A Schur complement for the three-state quantum Potts model on a triangle with a tail

The bonds ⟨ij⟩ are 1–2, 1–3, 2–3, 3–4. Each site has one of three colours. A bond with equal colours has energy J, and each change of one site's colour has amplitude −h. Enclose the lowest eigenvalue E₀ for
  (a) J = 6; h = 1
  (b) J = −1 on 1–2 and 6 elsewhere; h = 1

Bounds, including intermediate ones, are rounded outwards (lower ones down, upper ones up). Percentages come from the rounded numbers as printed.

(a) No off-diagonal element is positive, so by Perron–Frobenius some ground state is nonnegative and has every symmetry. Up to the site permutation (1 2), and renaming the colours, the amplitudes (with their weights) are ψ₁ on AAAA (3), ψ₂ on AAAB (6), ψ₃ on AABA (6), ψ₄ on AABB (6), ψ₅ on AABC (6), ψ₆ on ABAA (12), ψ₇ on ABAB (12), ψ₈ on ABAC (12), ψ₉ on ABCA (12), ψ₁₀ on ABCC (6). The weight w counts the configurations that share an amplitude. H is symmetric for the squared norm Σ wψ², and ⟨H⟩ = Σ wψ(Hψ)/Σ wψ². On the amplitudes, H acts as
  (Hψ)₁ = 24ψ₁ − 2ψ₂ − 2ψ₃ − 4ψ₆
  (Hψ)₂ = −ψ₁ + 17ψ₂ − ψ₄ − ψ₅ − 2ψ₇ − 2ψ₈
  (Hψ)₃ = −ψ₁ + 5ψ₃ − ψ₄ − ψ₅ − 2ψ₇ − 2ψ₉
  (Hψ)₄ = −ψ₂ − ψ₃ + 12ψ₄ − 2ψ₅ − 2ψ₆ − 2ψ₁₀
  (Hψ)₅ = −ψ₂ − ψ₃ − 2ψ₄ + 6ψ₅ − 2ψ₈ − 2ψ₉
  (Hψ)₆ = −ψ₁ − ψ₄ + 11ψ₆ − 2ψ₇ − ψ₈ − ψ₉ − ψ₁₀
  (Hψ)₇ = −ψ₂ − ψ₃ − 2ψ₆ + 6ψ₇ − 2ψ₈ − 2ψ₉
  (Hψ)₈ = −ψ₂ − ψ₅ − ψ₆ − 2ψ₇ + 5ψ₈ − ψ₉ − ψ₁₀
  (Hψ)₉ = −ψ₃ − ψ₅ − ψ₆ − 2ψ₇ − ψ₈ − ψ₉ − ψ₁₀
  (Hψ)₁₀ = −2ψ₄ − 2ψ₆ − 2ψ₈ − 2ψ₉ + 6ψ₁₀

Single out ψ₉, which has the lowest diagonal entry. Call its index a, and write Hₐₖ for the coefficient of ψₖ in (Hψ)ₐ. The block Q of the other amplitudes has no positive off-diagonal element. So for any positive vector u, it exceeds the diagonal matrix of the ratios dₖ = (Qu)ₖ/uₖ by a sum of squares. Eliminating those amplitudes then proves H ≥ E, if E is below every dₖ and Σₖ HₐₖHₖₐ/(dₖ − E) ≤ Hₐₐ − E. With u = (1, …, 1) the ratios are 16, 10, 0, 4, 0, 5, 0, −1, 0, and E = −3.99 passes:
  2/(0 + 3.99) + 2/(0 + 3.99) + 1/(5 + 3.99) + 4/(0 + 3.99) + 1/(−1 + 3.99) + 2/(0 + 3.99) ≤ 2.9520 ≤ −1 + 3.99 = 2.99.

With u = (1, 2, 4, 2, 4, 2, 4, 4, 4) the ratios are 4, 11/2, 5/4, −1, 3/2, 3/2, 3/2, 0, 2, and E = −3.49 passes:
  2/(5/4 + 3.49) + 2/(3/2 + 3.49) + 1/(3/2 + 3.49) + 4/(3/2 + 3.49) + 1/(0 + 3.49) + 2/(2 + 3.49) ≤ 2.4756 ≤ −1 + 3.49 = 2.49.

For an upper bound, ψ = (1, 2, 8, 3, 8, 4, 8, 7, 21, 7) has Hψ = (−12, −8, −30, −12, −24, −11, −26, −23, −71, −28) and ⟨H⟩ = (−36 − 96 − 1440 − 216 − 1152 − 528 − 2496 − 1932 − 17892 − 1176)/(3 + 24 + 384 + 54 + 384 + 192 + 768 + 588 + 5292 + 294) = −2996/887 ≤ −3.3776. Second-order perturbation theory, Hₐₐ − Σₖ HₐₖHₖₐ/(Hₖₖ − Hₐₐ), gives −1 − 1/3 − 2/7 − 1/12 − 4/7 − 1/6 − 2/7 ≈ −2.726, provably too high.

Hence −3.49 ≤ E₀ ≤ −3.3776, a gap of 3.3% of the trial energy's depth below the best unsymmetrized configuration (at 0). Numerically (uncertified) E₀ ≈ −3.3826, so the lower bound has 96% of the slack.

(b) Now
  (Hψ)₁ = 17ψ₁ − 2ψ₂ − 2ψ₃ − 4ψ₆
  (Hψ)₂ = −ψ₁ + 10ψ₂ − ψ₄ − ψ₅ − 2ψ₇ − 2ψ₈
  (Hψ)₃ = −ψ₁ − 2ψ₃ − ψ₄ − ψ₅ − 2ψ₇ − 2ψ₉
  (Hψ)₄ = −ψ₂ − ψ₃ + 5ψ₄ − 2ψ₅ − 2ψ₆ − 2ψ₁₀
  (Hψ)₅ = −ψ₂ − ψ₃ − 2ψ₄ − ψ₅ − 2ψ₈ − 2ψ₉
  (Hψ)₆ = −ψ₁ − ψ₄ + 11ψ₆ − 2ψ₇ − ψ₈ − ψ₉ − ψ₁₀
  (Hψ)₇ = −ψ₂ − ψ₃ − 2ψ₆ + 6ψ₇ − 2ψ₈ − 2ψ₉
  (Hψ)₈ = −ψ₂ − ψ₅ − ψ₆ − 2ψ₇ + 5ψ₈ − ψ₉ − ψ₁₀
  (Hψ)₉ = −ψ₃ − ψ₅ − ψ₆ − 2ψ₇ − ψ₈ − ψ₉ − ψ₁₀
  (Hψ)₁₀ = −2ψ₄ − 2ψ₆ − 2ψ₈ − 2ψ₉ + 6ψ₁₀

Single out ψ₃. With u = (2, 3, 5, 11, 2, 4, 4, 9, 4) the ratios are 10, −4/3, −12/5, −50/11, −5, −9/4, −17/4, −38/9, −4, and E = −5.56 passes:
  2/(10 + 5.56) + 1/(−12/5 + 5.56) + 1/(−50/11 + 5.56) + 2/(−9/4 + 5.56) + 2/(−38/9 + 5.56) ≤ 3.5299 ≤ −2 + 5.56 = 3.56.

With u = (4, 5, 11, 26, 5, 9, 8, 21, 8) the ratios are 19/2, −5, −28/11, −111/26, −3, −19/9, −43/8, −86/21, −21/4, and E = −5.44 passes:
  2/(19/2 + 5.44) + 1/(−28/11 + 5.44) + 1/(−111/26 + 5.44) + 2/(−19/9 + 5.44) + 2/(−86/21 + 5.44) ≤ 3.4216 ≤ −2 + 5.44 = 3.44.

For an upper bound, ψ = (2, 3, 19, 7, 17, 3, 6, 5, 14, 5) has Hψ = (−22, −18, −104, −37, −91, −12, −30, −29, −75, −28) and ⟨H⟩ = (−132 − 324 − 11856 − 1554 − 9282 − 432 − 2160 − 1740 − 12600 − 840)/(12 + 54 + 2166 + 294 + 1734 + 108 + 432 + 300 + 2352 + 150) = −6820/1267 ≤ −5.3827. Second-order perturbation theory gives −2 − 2/19 − 1/7 − 1 − 1/4 − 2 ≈ −5.498, provably too low.

Hence −5.44 ≤ E₀ ≤ −5.3827, a gap of 1.3% of the trial energy's depth below the best unsymmetrized configuration (at −1). Numerically E₀ ≈ −5.3887, so the lower bound has 90% of the slack.